Quantum Max Cut on an elongated square bipyramid, with weights

On 10 qubits, hᵢⱼ = (1 − SWAPᵢⱼ)/2 projects on a singlet. Bound the top eigenvalue λ of Σ w hᵢⱼ over the 20 edges:
w = 3 on 1–5, 2–6, 3–7, 4–8
w = 2 on 1–2, 1–9, 2–9, 3–4, 3–9, 4–9, 5–8, 5–10, 6–7, 6–10, 7–10, 8–10
w = 1 on 1–4, 2–3, 5–6, 7–8

Bounds are rounded outwards (lower ones down, upper ones up). Percentages come from the printed bounds, and the share of λ that the matching achieves is rounded down.

Any state's score bounds λ from below. A maximum cut, {1,3,6,8,9,10} | {2,4,5,7}, misses 1–9, 3–9, 6–10, 8–10, and scores 32/2 as a product state. Singlets on the matching 1–5, 2–6, 3–7, 4–9, 8–10 leave 1/4 on the other edges, and score 13 + 27/4 = 19.75.

From above, a star of d edges has Σh ≤ (d+1)/2, so the positive parts of 2⟨h⟩ − 1 form a fractional matching. Its dual, yᵢ + yⱼ ≥ w with y = 2 on {1,2,3,4} and 1 on {5,6,7,8,10} (0 elsewhere), gives λ ≤ (40 + 13)/2 = 26.5.

Squares of Hermitian operators are nonnegative, and expand by h² = h and {hᵢⱼ, hᵢₖ} = (hᵢⱼ + hᵢₖ − hⱼₖ)/2. Images are under the 8 symmetries generated by (1 2)(3 4)(5 6)(7 8), (1 3)(2 4)(5 7)(6 8) and (1 5)(2 8)(3 7)(4 6)(9 10).
  (6 − 2h₁,₂ − h₁,₄ − 4h₁,₅ − 3h₁,₉)² = 36 − 12h₁,₂ − 6.5h₁,₄ − 20h₁,₅ − 16.5h₁,₉ − h₂,₄ − 4h₂,₅ − 3h₂,₉ − 2h₄,₅ − 1.5h₄,₉ − 6h₅,₉, weight 4, 8 images
  (8 − 3h₁,₂ − h₁,₄ − 5h₁,₅ − 4h₁,₉)² = 64 − 24h₁,₂ − 9h₁,₄ − 35h₁,₅ − 30h₁,₉ − 1.5h₂,₄ − 7.5h₂,₅ − 6h₂,₉ − 2.5h₄,₅ − 2h₄,₉ − 10h₅,₉, weight 1, 8 images
  (9 − 4(h₁,₉ + h₂,₉ + h₃,₉ + h₄,₉))² = 81 − 32(h₁,₉ + h₂,₉ + h₃,₉ + h₄,₉) − 8(h₁,₂ + h₁,₃ + h₁,₄ + h₂,₃ + h₂,₄ + h₃,₄), weight 1, 2 images
The weighted sum is ≥ 0, with constant 8×4×36 + 8×64 + 2×81 = 1826. Dropping non-edges, each coefficient of −h should reach 77w:
  1–2, 3–4, 5–8, 6–7: 2×4×12 + 2×24 + 8 = 152, short by 2 each
  1–4, 2–3, 5–6, 7–8: 2×4×6.5 + 2×9 + 8 = 78
  1–5, 2–6, 3–7, 4–8: 2×4×20 + 2×35 = 230, short by 1 each
  8 edges like 1–9: 4×16.5 + 4×3 + 4×1.5 + 30 + 6 + 2 + 32 = 154
Since h ≤ 1, λ ≤ (1826 + 12)/77 < 23.8702.

Diagonalization certifies 22.05964 ≤ λ ≤ 22.05965. Measured from the lower end, the stars are 20% off and these squares 8.2%. At level k of a hierarchy, a semidefinite program finds the best sum of squares of degree-k polynomials in Paulis or swaps:
  Pauli level 1 (9 moments): λ ≤ 30.0001, 36% off
  swap level 1 (104 moments): λ ≤ 22.4094, 1.6% off
  Pauli level 2 (104 moments, 0.1 s): λ ≤ 22.1533, 0.42% off
  swap level 1 plus products of two edges (520 moments, 0.9 s): λ ≤ 22.05965, <0.001% off

Uncertified ⟨h⟩ at swap level 1 (in brackets, the top eigenstate), for one edge of each symmetry class: 0.43 (0.37) on 1–2, 0.35 (0.36) on 1–4, 0.82 (0.86) on 1–5, 0.48 (0.46) on 1–9.

Total spin 5 scores 0. For each lower total spin S, the top eigenvalue, and its bound from swap level 1 with ⟨hS²⟩ = S(S+1)⟨h⟩ imposed:
  S = 4, irrep [9,1], dimension 10 − 1 = 9: 7; bound 7.140
  S = 3, irrep [8,2], dimension 45 − 10 = 35: 13.018; bound 13.592
  S = 2, irrep [7,3], dimension 120 − 45 = 75: 17.743; bound 18.342
  S = 1, irrep [6,4], dimension 210 − 120 = 90: 20.938; bound 21.183
  S = 0, irrep [5,5], dimension 252 − 210 = 42: 22.060; bound 22.407
Only S = 0 has a bound reaching λ.

By the printed squares alone, the matching achieves 19.75/23.8702 ≥ 82.7% of λ.